Stark shift of 5-hydroxyisoxazole at 50 kV/cm

Treat 5-hydroxyisoxazole (SMILES Oc1ccno1), with the dihedral O–C–O–H near 0°, as a rigid rotor with principal axes a, b and c, ignoring nuclear spin and any torsion or inversion (whose tunnelling can average away a component of a real dipole). Its calculated dipole (B3LYP/def2-SVPD) is 1.45 D along the a axis and 1.28 D along the b axis. With no angular momentum about the field, a state is a function of the field's direction n = (x, y, z) in the frame (a, b, c). In GHz, with its rounded rotational constants, a coupling of 0.5034 per D·kV/cm and L = −i n×∇ on the unit sphere,

H = 9.58 L_x² + 3.79 L_y² + 2.72 L_z² − 36.5x − 32.2y.

Bound its lowest eigenvalue E, and how well 50 kV/cm orients the dipole. All claims are about this model, not about experiment.

Bounds, including derived ones and any figure marked "at least", are rounded outwards (lower ones down, upper ones up), and the field term's minimum is rounded down. Gaps and percentages come from the printed bounds.

The field term alone gives E ≥ −48.6733. To use the kinetic energy, take Barta's bound E ≥ min Hψ/ψ with ψ = exp(k·n). The linear part of this local energy is (6.51k_x − 36.5)x + (12.3k_y − 32.2)y, when k_z = 0, and the rest is −9.58(n×k)_x² − 3.79(n×k)_y² − 2.72(n×k)_z². Cancelling the linear part, with k ≈ (5.61, 2.62, 0), proves E ≥ −185, worse than before. The better choice k = (1.6, 1.05, 0) has

Hψ/ψ ≈ −26.084x − 19.285y − 2.999x² + 9.139xy − 6.963y² − 20.264z².

Add 20.27(x² + y² + z² − 1), which is zero, and complete the squares:

17.27(x + 0.2646y − 0.7551)² + 12.1(y − 0.5118)² + 0.00565z² − 33.288.

Done in exact fractions, this gives E ≥ −33.29.

From above, k = (2, 1.34, 0) has |⟨n⟩| = coth 2|k| − 1/(2|k|) = 0.792439, with |k| = 2.40741, and energy (0.792439/2.40741)(3.255·2² + 6.15·1.34² − 36.5·2 − 32.2·1.34). Hence E ≤ −30.31.

For a convergent ladder, keep the spherical harmonics up to J, and within the rest replace the field term by its minimum, about −48.6733. That lowers H and leaves only shell J + 1 coupled; higher shells lie above 2.72(J + 2)(J + 3) − 48.6733. At J = 0 the coupled levels solve E = −36.5²/[3(−42.16 − E)] − 32.2²/[3(−36.37 − E)], the rest of shell 1 lies at −35.30, and the bound is the least of all these.

J | lower | Ritz (upper) | gap/|E| | time
0 | −55 | 0 | 181% | 4 ms
1 | −44 | −24 | 66% | 5 ms
2 | −32.5 | −29.5 | 9.8% | 6 ms
3 | −30.55 | −30.38 | 0.56% | 7 ms
4 | −30.4713 | −30.4653 | 0.020% | 7 ms
5 | −30.46913 | −30.46898 | 0.00049% | 8 ms
6 | −30.469087 | −30.469084 | 9.8×10⁻⁶% | 10 ms

So the exponentials miss E by 9.3% from below and 0.52% from above, and the ladder passes them at J = 2 and J = 3. Second-order perturbation theory, −(36.5²/6.51 + 32.2²/12.3)/3 = −96.3, is too low by at least 65. Harmonic libration about the field, with quanta 16.27 and 24.81, gives half their sum less 48.6733, or −28.13, too high by at least 2.3. Taken alone, the dipole along a gives [−22.777, −22.776] and the dipole along b gives [−15.752, −15.751]; their sum is too low by at least 8.0.

E is concave in the field, and its slope against the relative field is −√(36.5² + 32.2²)⟨cos⟩, for the angle between dipole and field. At 49.5 and 50.5 kV/cm it is at least −30.08602 and −30.85269, against at most −30.46908 midway. So (−30.08602 + 30.46908)/0.01 ≤ √(36.5² + 32.2²)⟨cos⟩ ≤ (−30.46908 + 30.85269)/0.01, and for 5-hydroxyisoxazole ⟨cos⟩ lies in [0.7870, 0.7882]. The last Ritz state has ⟨n⟩ = (0.655, 0.448, 0), uncertified, for a dipole along (0.75, 0.662, 0). The next eigenvalue of this H, 6.51 above E without a field, lies in [−11.72777, −11.72769] by the last row's matrices, which is 18.7413 to 18.7414 above it.

Gaps and ratios use the printed bounds unless stated. Intermediate decimals and uncertified values are each rounded from full precision. The comparisons with E use the table's best bounds, which are tighter than the worked exponentials'.